TE gap above band 1 of a centred rectangular photonic crystal of round holes, with plane group c2mm

Light in the plane of an infinite crystal obeys −∇·(∇H/ε) = (2πν)² H, for the field perpendicular to the plane, where ν is 1 over the vacuum wavelength. The cell is spanned by perpendicular vectors of lengths 1 and 1.5, with the extra translation (1/2, 1/2). With centres in fractional coordinates, ε = 1 in a disc of radius 0.41 centred at (0, 0); and ε = 16 elsewhere. Bound max ν₁(k) and min ν₂(k) over the Brillouin zone.

Bounds, including that on |k|, are rounded outwards (lower ones down, upper ones up). So are the percentages that bound gap/midgap, which come from the printed bounds on ν.

Wave vectors are listed in the reciprocal basis, so exp(2πi G·r) is periodic for integers G = (h, j) with h + j even, and |G|² = h² + (4/9)j². The discs fill f = 2×π×0.41²/1.5 ≈ 0.70414 of the cell. So 1/ε has mean 0.7226 and Fourier coefficients (15/16) × f F S, where F = 2J₁(x)/x at x = 2π|G| × radius, and S is the mean of exp(−2πi G·r) over the centres. These are the first few, with each entry calculated from unrounded values:

G | G² | x | F | S | coefficient
(1, 1) | 13/9 | 3.10 | 0.195 | 1 | 0.1290
(0, 2) | 16/9 | 3.43 | 0.096 | 1 | 0.0633
(2, 0) | 4 | 5.15 | −0.132 | 1 | −0.0873
(1, 3) | 5 | 5.76 | −0.110 | 1 | −0.0726
(2, 2) | 52/9 | 6.19 | −0.076 | 1 | −0.0501
(0, 4) | 64/9 | 6.87 | −0.013 | 1 | −0.0085
(3, 1) | 85/9 | 7.92 | 0.056 | 1 | 0.0370

Write [g] for a function's matrix in the kept plane waves. Ritz's method, with [1/ε], gives upper bounds. By Cauchy–Schwarz, multiplication by a positive g is at least the operator that is [1/g]⁻¹ on those waves and 0 on the rest. Apply that to g = 1/ε − 1/c, with a constant c > 16. The omitted waves then decouple and see ε = c. So replacing [1/ε] by 1/c + [1/g]⁻¹ gives lower bounds, so long as each omitted wave has |k + G|² ≥ cν².

For example, at k = (1/2, 1/2) keep the two waves with |k + G|² = 13/36, the next having 1.25. The better standing wave puts 0.70414 − 0.13757 of its squared gradient in the discs, so ν₁² ≤ (13/36)×(0.56657/1 + 0.43343/16), or ν₁ ≤ 0.464. For ν = 0.192, c ≈ 33.908, and the replacement's smaller eigenvalue is 1/c + 1/(0.56657×1.03039 + 0.43343×30.2953) ≈ 0.10241, at least ν²/|k|² ≈ 0.10208. So ν₁ ≥ 0.192 there.

Symmetry and time reversal leave 1/4 of the zone, a quadrilateral with corners Γ = (0, 0), (0, 1), (13/18, 0) and (5/18, 1). There |k| ≤ 0.723, so c = (least omitted |G| − 0.723)²/0.61², rounded down, serves up to ν = 0.61. The usual inverse rule, [ε]⁻¹, is the limit c → ∞, which has no such guarantee. Where a coarse search puts the edges:

waves | next G² | c | ν₁ at (5/24, 1) | ν₂ at (1/2, 1/2) | ν₂ by the inverse rule | time
19 | 85/9 | 14.8 | ≤ 0.493, no lower bound | ≤ 0.548, no lower bound | 0.454 | 5 ms
63 | 256/9 | 57.1 | [0.275, 0.408] | [0.448, 0.526] | 0.455 | 11 ms
201 | 85 | 194 | [0.280, 0.325] | [0.457, 0.496] | 0.458 | 92 ms
597 | 256 | 627 | [0.281, 0.301] | [0.459, 0.482] | 0.460 | 1.2 s

With 597 waves, the symmetry points and corners have:

k | vacuum ν² | ν₁ | ν₂
Γ | 0, 13/9 (×4) | [0.000, 0.001] | [0.570, 0.609]
(1/2, 1/2) | 13/36 (×2) | [0.238, 0.252] | [0.459, 0.482]
(0, 1) | 4/9 (×2) | [0.279, 0.299] | [0.500, 0.522]
(13/18, 0) | 0.52 (×3) | [0.279, 0.298] | [0.486, 0.512]

The quadratic form is convex in k. So on a triangle, the top Ritz value in the centre's lowest state is greatest at a corner, and bounds ν₁ from above. Five triangles give ν₁ ≤ 0.418:

corners | its ν there
Γ, (0, 1), (5/18, 1) | 0.347, 0.383, 0.418
Γ, (13/36, 0), (1/2, 1/2) | 0.222, 0.209, 0.376
Γ, (1/2, 1/2), (5/36, 1/2) | 0.220, 0.376, 0.217
(5/36, 1/2), (1/2, 1/2), (5/18, 1) | 0.282, 0.316, 0.373
(13/36, 0), (13/18, 0), (1/2, 1/2) | 0.272, 0.370, 0.321

For ν₂, take the lower-bound form, replace it by its tangent in k at the centre, and add a large penalty, of rank one, on its own lowest state there. The least eigenvalue is then at most ν₂², and concave in k, so it's least at a corner. Five triangles give ν₂ ≥ 0.392:

corners | its ν there
Γ, (0, 1), (5/18, 1) | 0.534, 0.440, 0.407
Γ, (13/36, 0), (1/4, 1/4) | 0.567, 0.499, 0.523
Γ, (1/2, 1/2), (5/18, 1) | 0.542, 0.401, 0.392
(1/4, 1/4), (13/36, 0), (1/2, 1/2) | 0.521, 0.505, 0.413
(13/36, 0), (13/18, 0), (1/2, 1/2) | 0.487, 0.443, 0.437

Now bisect the worst cell repeatedly, each half keeping its parent's bound if that is better.

triangles | max ν₁ ≤ | min ν₂ ≥ | gap/midgap ≥ | time
2 + 2 | 0.484 | 0.267 | not proved | 0.5 s
5 + 5 | 0.418 | 0.392 | not proved | 1.7 s
20 + 20 | 0.329 | 0.446 | 30.1% | 7.1 s
80 + 80 | 0.301 | 0.459 | 41.5% | 30 s

So 0.301 < ν < 0.459 has no TE mode. Conversely ν₁ ≥ 0.281 at (5/24, 1) and ν₂ ≤ 0.482 at (1/2, 1/2), which encloses both edges and limits the ratio to 52.7%. Before rounding, the cutoff's uncertainty in those two levels makes up nearly all of the enclosures' combined width. The Ritz states of ν₁ at (0, 1) and ν₂ at (1/2, 1/2) hold 80% and 36% of their electric energy where ε = 16.

With 299 waves and other sizes:

radius | max ν₁ | min ν₂
0.35 | [0.220, 0.233] | [0.336, 0.359]
0.39 | [0.249, 0.273] | [0.412, 0.442]
0.43 | [0.329, 0.423] | [0.503, 0.532]